Intermediate Hamiltonians for a charge screened by an exponential cloud

In the continuum in three dimensions, H = −½∇² + V(r) in atomic units, with V(r) = −(1/r + 0.05)e^(−0.1r). Bound the lowest level E with ℓ = 0 and with ℓ = 1, by splitting off a solvable Coulomb Hamiltonian H₀ and projecting the rest on N functions. Errors, in brackets, are relative to the binding energy.

Bounds are rounded outwards (lower ones down, upper ones up), and the Sturmians' κ and Z in the safe direction. Errors come from the printed numbers.

Write H = H₀ + W with W > 0. By Cauchy–Schwarz, W ≥ Σ|i⟩(B⁻¹)ᵢⱼ⟨j| for any N functions, where Bᵢⱼ = ⟨i|1/W|j⟩. Bazley takes H₀'s lowest eigenstates, so the levels are bounded below by those of an N×N matrix, but capped at the first level of H₀ that is left out. Ritz's upper bound uses ⟨i|W|j⟩ in place of B⁻¹. Integrals and eigenvalues are enclosed in interval arithmetic, and errors are measured from the middle of a validated node count's interval. The tables give that matrix's lowest eigenvalue, the cap, and the resulting bounds.

For ℓ = 0, −0.450221506 < E < −0.450221504, and the next level is between −0.07745224 and −0.07745222. The base potential −1/r leaves W = 1/r + (−1/r − 0.05)e^(−0.1r). H₀'s levels begin −0.5, −1/8 and −1/18, and its first two reduced radial functions are r e^(−r) and (1 − r/2)r e^(−r/2). In the first, ⟨1/W⟩ ≈ 20.089453, whose inverse 0.04977736 replaces ⟨W⟩ = 461/9261 ≈ 0.0497786. For N = 2, with normalized functions, B ≈ [[20.089453, −0.080659344], [−0.080659344, 21.041228]] and B⁻¹ ≈ [[0.049778129, 0.00019081925], [0.00019081925, 0.047526475]].
N | matrix's lowest | cap | lower | Ritz | lower, next level
1 | −0.45022264 | −1/8 | −0.4502227 (0.00027%) | −0.45022135 (0.000034%) | −0.1250 (61%)
2 | −0.450221969 | −1/18 | −0.45022197 (0.00010%) | −0.450221460 (0.000010%) | −0.077474 (0.028%)
3 | −0.450221868 | −1/32 | −0.45022187 (0.000081%) | −0.450221473 (7.1×10⁻⁶%) | −0.0774608 (0.011%)

Bound Coulomb states are not complete, but the Sturmians Sₙ, which are r e^(−κr) times Laguerre polynomials orthonormal in the weight 1/r, are. With a base −Z/r, they make H₀ + ½κ² diagonal, with entries κ(n + 1) − Z for n = 0, 1, …. Projecting W on Sₙ/r then proves E ≥ −½κ² if that diagonal plus B⁻¹ is positive, and no omitted entry is negative. Any Z ≥ 1 keeps W positive, and Z is taken about as large as the omitted entries allow. The Ritz column uses its own κ, at which −½κ² is its result. For N = 1, κ = 0.948932 and Z = 1.89 give the entries −0.941068 and 0.007864, and B⁻¹ ≈ 0.9410684 lifts the first to 4.0×10⁻⁷. For N = 2, κ = 0.948916848 and Z = 2.8 give the entries −1.851083152, −0.902166304 and 0.046750544. Then B ≈ [[0.5400372657661, 0.01043537621166], [0.01043537621166, 0.5260440311935]], and the sum [[0.001351000754, −0.03674758413], [−0.03674758413, 0.9995442289]] has determinant 6.8×10⁻¹¹.
N | κ | Z | lower | Sturmian Ritz | time
1 | 0.948932 | 1.89 | −0.450236 (0.0032%) | −0.4487 (0.34%) | 40 ms
2 | 0.948916848 | 2.8 | −0.450221593 (0.000020%) | −0.4502177 (0.00085%) | 70 ms
From below, two Sturmians beat the best result with three bound states.

For ℓ = 1, −0.076825068 < E < −0.076825067, and the next level is between −0.01351083 and −0.01351082. With the base −1/r, H₀'s levels begin −1/8, −1/18 and −1/32, and its first two reduced radial functions are r²e^(−r/2) and (1 − r/6)r²e^(−r/3). In the first, ⟨1/W⟩ ≈ 20.76448, whose inverse 0.0481592 replaces ⟨W⟩ = 31051/644204 ≈ 0.0482006. For N = 2, with normalized functions, B ≈ [[20.7645, −0.550755], [−0.550755, 23.6732]] and B⁻¹ ≈ [[0.0481889, 0.00112111], [0.00112111, 0.0422679]].
N | matrix's lowest | cap | lower | Ritz | lower, next level
1 | −0.0768408 | −1/18 | −0.076841 (0.021%) | −0.076799 (0.034%) | −0.0556 (312%)
2 | −0.07683088 | −1/32 | −0.0768309 (0.0076%) | −0.0768211 (0.0052%) | −0.0313 (132%)
3 | −0.07682897 | −0.02 | −0.0768290 (0.0051%) | −0.0768230 (0.0027%) | −0.0200 (48%)
4 | −0.07682829 | −1/72 | −0.0768283 (0.0042%) | −0.0768236 (0.0019%) | −0.01389 (2.8%)
6 | −0.07682778 | −1/128 | −0.0768278 (0.0036%) | −0.0768239 (0.0015%) | −0.0135153 (0.033%)

With Sturmians, the entries are κ(n + 2) − Z. For N = 1, κ = 0.3936 and Z = 1.17 give the entries −0.3828 and 0.0108, and B⁻¹ ≈ 0.382912 lifts the first to 0.00011. For N = 2, κ = 0.392023 and Z = 1.56 give the entries −0.775954, −0.383931 and 0.008092. Then B ≈ [[1.27044402, 0.162007296], [0.162007296, 1.16974767]], and the sum [[0.0253239, −0.110975], [−0.110975, 0.486324]] has determinant 1.7×10⁻⁷.
N | κ | Z | lower | Sturmian Ritz | time
1 | 0.3936 | 1.17 | −0.07747 (0.84%) | −0.0699 (9.0%) | 40 ms
2 | 0.392023 | 1.56 | −0.076842 (0.022%) | −0.07632 (0.66%) | 0.1 s
3 | 0.3919836 | 1.95 | −0.07682558 (0.00067%) | −0.076799 (0.034%) | 0.2 s
From below, three Sturmians beat the best result with six bound states.